The best order of 8 unequal ions on a ring

8 classical particles move on a circle of radius 1: 1 of kind A (charge q = 1), 3 of kind B (charge q = 2), 3 of kind C (charge q = 3) and 1 of kind D (charge q = 9). A pair at chord distance r adds qq′/r. Find the order in the ground state, and enclose its energy E₀.

Bounds, including the cost of other orders, are rounded outwards (lower ones down, upper ones up), and the closest rival's energy down and its slack up. Percentages come from the printed bounds.

Clusters first. Each pair is best off diametrically opposite, which gives AB 3 × 1, AC 3 × 1.5, AD 1 × 4.5, BB 3 × 2, BC 9 × 3, BD 3 × 9, CC 3 × 4.5, CD 3 × 13.5. So E₀ ≥ 126. The sum of a triple's three such pair energies has the minimum (certified as below) ABB 4.569 (×3), ABC 6.228 (×9), ABD 15.824 (×3), ACC 8.437 (×3), ACD 21.231 (×3), BBB 6.928 (×1), BBC 9.206 (×9), BBD 22.265 (×3), BCC 12.079 (×9), BCD 28.524 (×9), CCC 15.588 (×1), CCD 35.587 (×3). Each pair lies in 6 triples, and dividing the total by 6 gives E₀ ≥ 141.76. The 70 clusters of 4, divided by 15, give 154.38. The 56 clusters of 5, divided by 20, give 165.03.

In a fixed cyclic order a pair's angle θ stays between 0 and 2π, and with r = 2 sin(θ/2) its energy has a second derivative of at least (1/8)qq′. Under shifts δ with Σqδ = 0, the pairs' Taylor terms ½ × (1/8)qq′(δ − δ′)² add up to (25/16)Σqδ², as Σq = 25. So trial angles with net torques G (per radian) bound their whole order by E ≥ E_trial − Σ (4/25)G²/q. Take ABCCCBBD at 0, 30, 70.8, 117.1, 163.2, 203.8, 240, 304.6 degrees. For each later particle, a row gives the distance, the pair energy and the torque on that particle, each calculated from the angles.
A₁ | 0.518, 3.8637, 7.2098 | 1.159, 2.5894, 1.8218 | 1.706, 1.7583, 0.5377 | 1.979, 1.5163, 0.112 | 1.957, 1.022, −0.1077 | 1.732, 1.1547, −0.3333 | 0.93, 9.6807, −9.2195
B₂ | 0.697, 8.6065, 11.5711 | 1.378, 4.3542, 2.2902 | 1.836, 3.2688, 0.7073 | 1.997, 2.0029, 0.0542 | 1.932, 2.0706, −0.2774 | 1.356, 13.2712, −7.1909
C₃ | 0.786, 11.4463, 13.3854 | 1.444, 6.2348, 2.9895 | 1.834, 3.2713, 0.7112 | 1.991, 3.0134, 0.1424 | 1.784, 15.138, −3.84
C₄ | 0.783, 11.4932, 13.5054 | 1.373, 4.3703, 2.3148 | 1.757, 3.4153, 0.9291 | 1.996, 13.529, −0.4434
C₅ | 0.694, 8.6471, 11.6881 | 1.242, 4.8298, 3.0468 | 1.888, 14.3039, 2.5046
B₆ | 0.621, 6.4376, 9.8479 | 1.541, 11.6805, 4.8315
B₇ | 1.069, 16.8428, 13.3214
particle | G | slack
A₁ | −0.0208 | 6.9×10⁻⁵
B₂ | 0.0553 | 0.00024
C₃ | 0.0044 | 1.0×10⁻⁶
C₄ | −0.0926 | 0.00046
C₅ | 0.0747 | 0.00030
B₆ | −0.0188 | 2.8×10⁻⁵
B₇ | 0.0341 | 9.3×10⁻⁵
D₈ | −0.0363 | 2.3×10⁻⁵
The rows' pair energies sum to 21.5851 + 33.5742 + 39.1038 + 32.8078 + 27.7808 + 18.1181 + 16.8428. The minimum for ABCCCBBD is therefore in [189.8113, 189.8126].

trial for ABCCCBBD | lower | upper | gap/E₀
equal spacing | 137 | 195 | 31%
equilibrium rounded to 5° | 188.7 | 190.0 | 0.68%
equilibrium rounded to 1° | 189.768 | 189.817 | 0.026%
equilibrium rounded to 0.1° | 189.8113 | 189.8126 | 0.00068%
Measured from the final upper bound, the cluster bounds leave 34%, 25%, 19% and 13%.

The closest rival, ABCCBCBD, taken at 0, 30, 70.7, 116.8, 157.1, 197.6, 239.6, 304.6, has the torques −0.015, 0.016, 0.065, −0.06, 0.016, 0.012, −0.038, 0.004, so it can't go below its energy less its slack, 189.8294 − 0.0007 = 189.8287. Certifying all 70 orders (up to rotation and reflection) at their equilibria, in interval arithmetic, took 0.2 s. The table has the lowest 14 and the highest two.
rank | order | spacings, each to the nearest degree | E, at least
1 | ABCCCBBD | 30, 41, 46, 46, 41, 36, 65, 55 | 189.81248
2 | ABCCBCBD | 30, 41, 46, 40, 40, 42, 65, 55 | 189.8293
3 | ACBCCBBD | 36, 41, 40, 46, 41, 36, 65, 56 | 189.8329
4 | ABCBCCBD | 30, 41, 40, 40, 46, 42, 65, 55 | 189.8395
5 | ACCBCBBD | 36, 47, 40, 40, 40, 36, 65, 56 | 189.8514
6 | ACBCBCBD | 35, 41, 40, 40, 40, 42, 65, 56 | 189.8550
7 | ABBCCCBD | 30, 35, 40, 46, 47, 42, 65, 55 | 189.8644
8 | ACCCBBBD | 36, 47, 46, 40, 35, 36, 64, 56 | 189.8857
9 | ACBBCCBD | 35, 40, 35, 40, 46, 42, 65, 56 | 189.9024
10 | ACCBBCBD | 36, 46, 40, 35, 40, 42, 65, 56 | 189.9107
11 | ABDBBCCC | 29, 64, 65, 36, 41, 46, 46, 33 | 189.960
12 | ACBDBBCC | 33, 42, 65, 65, 36, 40, 46, 33 | 189.971
13 | ABDBCBCC | 29, 64, 65, 42, 40, 40, 46, 33 | 189.978
14 | ACBBDBCC | 33, 40, 36, 65, 65, 42, 46, 33 | 189.989
69 | ABBCCDCB | 27, 34, 40, 47, 72, 72, 40, 27 | 190.639
70 | ABBCDCCB | 27, 34, 41, 72, 72, 47, 40, 27 | 190.648
The first equilibrium's energy is at most 189.81249. So 189.81248 ≤ E₀ ≤ 189.81249, and the ground state is ABCCCBBD. Any inequivalent order costs at least 0.016 more, about 0.0084% of E₀.